A Jastrow factor for the transverse-field Ising model on an open chain of five sites

Each site has a spin ½ with Pauli matrices X, Y, Z, and a string is a product of these. Enclose the lowest eigenvalue E₀ of
  (a) H = Z₁Z₂ + Z₂Z₃ + Z₃Z₄ + Z₄Z₅ − 4X₁ − 4X₂ − 4X₃ − 4X₄ − 4X₅
  (b) H = −2Z₁Z₂ − 2Z₂Z₃ − 2Z₃Z₄ − 2Z₄Z₅ − X₁ − 4X₂ − 4X₃ − 4X₄ − X₅

Bounds are rounded outwards (lower ones down, upper ones up). Percentages come from the rounded numbers as printed.

(a) Call a bond broken if its ZZ term is positive, and let ψ be the product of a factor x for each broken bond. No off-diagonal element of H is positive, so the least value of Hψ/ψ is a lower bound (Barta). Flipping a spin multiplies ψ by x for each of its bonds that breaks, and by 1/x for each that heals. Divide the size of each ZZ coupling into shares for its first and second site. Then Hψ/ψ is a sum over sites of a field term, the coefficient of X times those factors, and a bond term, the shares of the broken bonds minus those of the others. Each site can be minimized separately. Take
bond | x | shares of its two sites
1–2 | 7/8 | 1/2, 1/2
2–3 | 7/8 | 1/2, 1/2
3–4 | 7/8 | 1/2, 1/2
4–5 | 7/8 | 1/2, 1/2
Each line names a site's bonds, and gives its field term plus its bond term for every pattern, in binary order with 1 for broken (00, 01, 10, 11 for two bonds):
  sites 1 (1–2) and 5 (4–5), x = (7/8), shares (1/2): −7/2 − 1/2, −32/7 + 1/2; least −57/14
  sites 2 (1–2, 2–3), 3 (2–3, 3–4) and 4 (3–4, 4–5), x = (7/8, 7/8), shares (1/2, 1/2): −49/16 − 1, −4, −4, −256/49 + 1; least −207/49
So E₀ ≥ −57/14 − 207/49 − 207/49 − 207/49 − 57/14 = −1020/49 ≥ −20.8164.

For an upper bound, take these blocks side by side (unnormalized, with Z = 1 on ↑):
  5|↑↑↑⟩ + 6|↑↑↓⟩ + 7|↑↓↑⟩ + 6|↑↓↓⟩ + 6|↓↑↑⟩ + 7|↓↑↓⟩ + 6|↓↓↑⟩ + 5|↓↓↓⟩ on sites 1, 2 and 3, with ⟨X₁⟩ = ⟨X₃⟩ = 72/73, ⟨X₂⟩ = 71/73, ⟨Z₃⟩ = 0, ⟨Z₁Z₂⟩ = ⟨Z₂Z₃⟩ = −12/73
  6|↑↑⟩ + 7|↑↓⟩ + 7|↓↑⟩ + 6|↓↓⟩ on sites 4 and 5, with ⟨X₄⟩ = ⟨X₅⟩ = 84/85, ⟨Z₄⟩ = 0, ⟨Z₄Z₅⟩ = −13/85
A term's mean is the product of its parts' means in the blocks. This gives ⟨H⟩ = −12/73 − 12/73 − 13/85 − 4·(72/73) − 4·(71/73) − 4·(72/73) − 4·(84/85) − 4·(84/85) ≤ −20.1684.

Hence −20.8164 ≤ E₀ ≤ −20.1684, a gap of 3.2% of the trial energy's depth below the spectrum's mean (at 0). Numerically (uncertified) E₀ ≈ −20.2505, so the lower bound has 87% of the slack.

(b) Take
bond | x | shares of its two sites
1–2 | 2/3 | 1/4, 7/4
2–3 | 4/5 | 1, 1
3–4 | 4/5 | 1, 1
4–5 | 2/3 | 7/4, 1/4
The site terms are
  sites 1 (1–2) and 5 (4–5), x = (2/3), shares (1/4): −2/3 − 1/4, −3/2 + 1/4; least −5/4
  site 2 (1–2, 2–3), x = (2/3, 4/5), shares (7/4, 1): −32/15 − 11/4, −10/3 − 3/4, −24/5 + 3/4, −15/2 + 11/4; least −293/60
  site 3 (2–3, 3–4), x = (4/5, 4/5), shares (1, 1): −64/25 − 2, −4, −4, −25/4 + 2; least −114/25
  site 4 (3–4, 4–5), x = (4/5, 2/3), shares (1, 7/4): −32/15 − 11/4, −24/5 + 3/4, −10/3 − 3/4, −15/2 + 11/4; least −293/60
So E₀ ≥ −5/4 − 293/60 − 114/25 − 293/60 − 5/4 = −1262/75 ≥ −16.8267.

For an upper bound, start from the state with X₁ = X₂ = X₃ = X₄ = X₅ = 1. With c = cos θ and s = sin θ, U = exp(iθG/2) has U†PU = cP + i·sPG if P anticommutes with G. Apply U in turn for
  G = Y₁Z₂, c₁ = 12/13, s₁ = 5/13
  G = Z₄Y₅, c₂ = 12/13, s₂ = 5/13
  G = Z₂Y₃, c₃ = 24/25, s₃ = 7/25
  G = Y₃Z₄, c₄ = 24/25, s₄ = 7/25
Only products of the fixed strings have nonzero means in the starting state, so ⟨Z₁Z₂⟩ = s₁ = 5/13, ⟨Z₂Z₃⟩ = s₃c₄ = 168/625, ⟨Z₃Z₄⟩ = c₃s₄ = 168/625, ⟨Z₄Z₅⟩ = s₂ = 5/13, ⟨X₁⟩ = c₁ = 12/13, ⟨X₂⟩ = c₁c₃ = 288/325, ⟨X₃⟩ = c₃c₄ = 576/625, ⟨X₄⟩ = c₂c₄ = 288/325, ⟨X₅⟩ = c₂ = 12/13. This gives ⟨H⟩ = −2·(5/13) − 2·(168/625) − 2·(168/625) − 2·(5/13) − 12/13 − 4·(288/325) − 4·(576/625) − 4·(288/325) − 12/13 ≤ −15.2354.

Hence −16.8267 ≤ E₀ ≤ −15.2354, a gap of 10% of the trial energy's depth below the spectrum's mean (at 0). Numerically E₀ ≈ −15.3236, so the lower bound has 94% of the slack.